Local energies for hard-core bosons on two squares that share a corner

The bonds ⟨ij⟩ are 1–2, 1–3, 2–4, 3–4, 4–5, 4–6, 5–7, 6–7. N bosons, at most one to a site, have H = Σ [V nᵢnⱼ − t(bᵢ†bⱼ + bⱼ†bᵢ)]. Enclose the lowest eigenvalue E₀ for
  (a) N = 5; t = 2 on 1–2, 1–3, 5–7, 6–7 and 1 elsewhere; V = 2 on 1–2, 1–3, 5–7, 6–7 and 6 elsewhere
  (b) N = 5; t = 3 on 1–2, 1–3, 5–7, 6–7 and 2 elsewhere; V = 8
  (c) N = 5; t = 1 on 1–2, 1–3, 5–7, 6–7 and 3 elsewhere; V = −1

Bounds are rounded outwards (lower ones down, upper ones up). Percentages come from the rounded numbers as printed.

(a) No off-diagonal element is positive, so by Perron–Frobenius some ground state is nonnegative and has every symmetry. Up to the site permutations (1 7)(2 5 3 6) and (2 3), the amplitudes (with their weights) are ψ₁ on 1111100 (4), ψ₂ on 1111001 (2), ψ₃ on 1110110 (2), ψ₄ on 1110101 (4), ψ₅ on 1101110 (4), ψ₆ on 1101101 (4), ψ₇ on 0111110 (1). The weight w counts the configurations that share an amplitude. H is symmetric for the squared norm Σ wψ², and ⟨H⟩ = Σ wψ(Hψ)/Σ wψ². On the amplitudes, H acts as
  (Hψ)₁ = 22ψ₁ − 2ψ₂ − ψ₃
  (Hψ)₂ = −4ψ₁ + 16ψ₂ − 2ψ₄
  (Hψ)₃ = −2ψ₁ + 4ψ₃ − 4ψ₄ − 2ψ₅
  (Hψ)₄ = −ψ₂ − 2ψ₃ + 6ψ₄ − 2ψ₆
  (Hψ)₅ = −ψ₃ + 20ψ₅ − 4ψ₆ − 2ψ₇
  (Hψ)₆ = −2ψ₄ − 4ψ₅ + 16ψ₆
  (Hψ)₇ = −8ψ₅ + 24ψ₇
The row sums are 19, 10, −4, 1, 13, 10, 16, so E₀ ≥ −4 (Gershgorin).

For any positive ψ, the lowest level is a weighted average of the entry-by-entry ratios Hψ/ψ, as the overlap of ψ with that nonnegative ground state shows. So the least ratio is a lower bound (Barta), while ⟨H⟩ is an upper bound. ψ = (1, 1, 6, 3, 1, 1, 1) gives Hψ = (14, 6, 8, 3, 8, 6, 16), with ratios of about 14, 6, 1.33, 1, 8, 6, 16. The least gives E₀ ≥ 1, and ⟨H⟩ = (56 + 12 + 96 + 36 + 32 + 24 + 16)/(4 + 2 + 72 + 36 + 4 + 4 + 1) = 272/123 ≤ 2.2114.

ψ = (2, 2, 19, 10, 2, 2, 1) gives Hψ = (21, 4, 28, 16, 11, 4, 8), with ratios of about 10.5, 2, 1.47, 1.6, 5.5, 2, 8. The least gives E₀ ≥ 28/19 ≥ 1.4736, and ⟨H⟩ = (168 + 16 + 1064 + 640 + 88 + 32 + 8)/(16 + 8 + 722 + 400 + 16 + 16 + 1) = 224/131 ≤ 1.7100.

ψ = (4, 6, 63, 33, 5, 6, 2) gives Hψ = (13, 14, 102, 54, 9, 10, 8), with ratios of about 3.25, 2.33, 1.62, 1.64, 1.8, 1.67, 4. The least gives E₀ ≥ 34/21 ≥ 1.6190, and ⟨H⟩ = (208 + 168 + 12852 + 7128 + 180 + 240 + 16)/(64 + 72 + 7938 + 4356 + 100 + 144 + 4) ≤ 1.6401.

Hence 1.6190 ≤ E₀ ≤ 1.6401, a gap of 0.89% of the trial energy's depth below the best unsymmetrized configuration (at 4). Numerically (uncertified) E₀ ≈ 1.6389, so the lower bound has 94% of the slack.

(b) Now
  (Hψ)₁ = 40ψ₁ − 3ψ₂ − 2ψ₃
  (Hψ)₂ = −6ψ₁ + 32ψ₂ − 4ψ₄
  (Hψ)₃ = −4ψ₁ + 16ψ₃ − 6ψ₄ − 4ψ₅
  (Hψ)₄ = −2ψ₂ − 3ψ₃ + 24ψ₄ − 4ψ₆
  (Hψ)₅ = −2ψ₃ + 32ψ₅ − 6ψ₆ − 3ψ₇
  (Hψ)₆ = −4ψ₄ − 6ψ₅ + 32ψ₆
  (Hψ)₇ = −12ψ₅ + 32ψ₇
The row sums are 35, 22, 2, 15, 21, 22, 20, so E₀ ≥ 2.

ψ = (1, 1, 5, 2, 1, 1, 1) gives Hψ = (27, 18, 60, 27, 13, 18, 20), with ratios 27, 18, 12, 13.5, 13, 18, 20. The least gives E₀ ≥ 12, and ⟨H⟩ = (108 + 36 + 600 + 216 + 52 + 72 + 20)/(4 + 2 + 50 + 16 + 4 + 4 + 1) = 368/27 ≤ 13.6297.

ψ = (2, 3, 20, 7, 4, 3, 3) gives Hψ = (31, 56, 254, 90, 61, 44, 48), with ratios of about 15.5, 18.67, 12.7, 12.86, 15.25, 14.67, 16. The least gives E₀ ≥ 127/10 = 12.7, and ⟨H⟩ = (248 + 336 + 10160 + 2520 + 976 + 528 + 144)/(16 + 18 + 800 + 196 + 64 + 36 + 9) ≤ 13.0922.

ψ = (7, 8, 80, 27, 13, 10, 9) gives Hψ = (96, 106, 1038, 352, 169, 134, 132), with ratios of about 13.71, 13.25, 12.975, 13.04, 13, 13.4, 14.67. The least gives E₀ ≥ 12.975, and ⟨H⟩ = (2688 + 1696 + 166080 + 38016 + 8788 + 5360 + 1188)/(196 + 128 + 12800 + 2916 + 676 + 400 + 81) ≤ 13.0149.

Hence 12.975 ≤ E₀ ≤ 13.0149, a gap of 1.3% of the trial energy's depth below the best unsymmetrized configuration (at 16). Numerically E₀ ≈ 13.0134, so the lower bound has 96% of the slack.

(c) Now
  (Hψ)₁ = −5ψ₁ − ψ₂ − 3ψ₃
  (Hψ)₂ = −2ψ₁ − 4ψ₂ − 6ψ₄
  (Hψ)₃ = −6ψ₁ − 2ψ₃ − 2ψ₄ − 6ψ₅
  (Hψ)₄ = −3ψ₂ − ψ₃ − 3ψ₄ − 6ψ₆
  (Hψ)₅ = −3ψ₃ − 4ψ₅ − 2ψ₆ − ψ₇
  (Hψ)₆ = −6ψ₄ − 2ψ₅ − 4ψ₆
  (Hψ)₇ = −4ψ₅ − 4ψ₇
The row sums are −9, −12, −16, −13, −10, −12, −8, so E₀ ≥ −16.

ψ = (3, 5, 6, 6, 4, 6, 2) gives Hψ = (−38, −62, −66, −75, −48, −68, −24), with ratios of about −12.67, −12.4, −11, −12.5, −12, −11.33, −12. The least gives E₀ ≥ −38/3 ≥ −12.6667, and ⟨H⟩ = (−456 − 620 − 792 − 1800 − 768 − 1632 − 48)/(36 + 50 + 72 + 144 + 64 + 144 + 4) = −3058/257 ≤ −11.8988.

ψ = (11, 18, 18, 20, 12, 18, 6) gives Hψ = (−127, −214, −214, −240, −144, −216, −72), with ratios of about −11.55, −11.89, −11.89, −12, −12, −12, −12. The least gives E₀ ≥ −12, and ⟨H⟩ = (−5588 − 7704 − 7704 − 19200 − 6912 − 15552 − 432)/(484 + 648 + 648 + 1600 + 576 + 1296 + 36) ≤ −11.9311.

ψ = (43, 75, 74, 85, 51, 77, 26) gives Hψ = (−512, −896, −882, −1016, −606, −920, −308), with ratios of about −11.91, −11.95, −11.92, −11.95, −11.88, −11.95, −11.85. The least gives E₀ ≥ −1016/85 ≥ −11.9530, and ⟨H⟩ = (−88064 − 134400 − 130536 − 345440 − 123624 − 283360 − 8008)/(7396 + 11250 + 10952 + 28900 + 10404 + 23716 + 676) ≤ −11.9346.

Hence −11.9530 ≤ E₀ ≤ −11.9346, a gap of 0.27% of the trial energy's depth below the best unsymmetrized configuration (at −5). Numerically E₀ ≈ −11.9348, so the lower bound has 99% of the slack.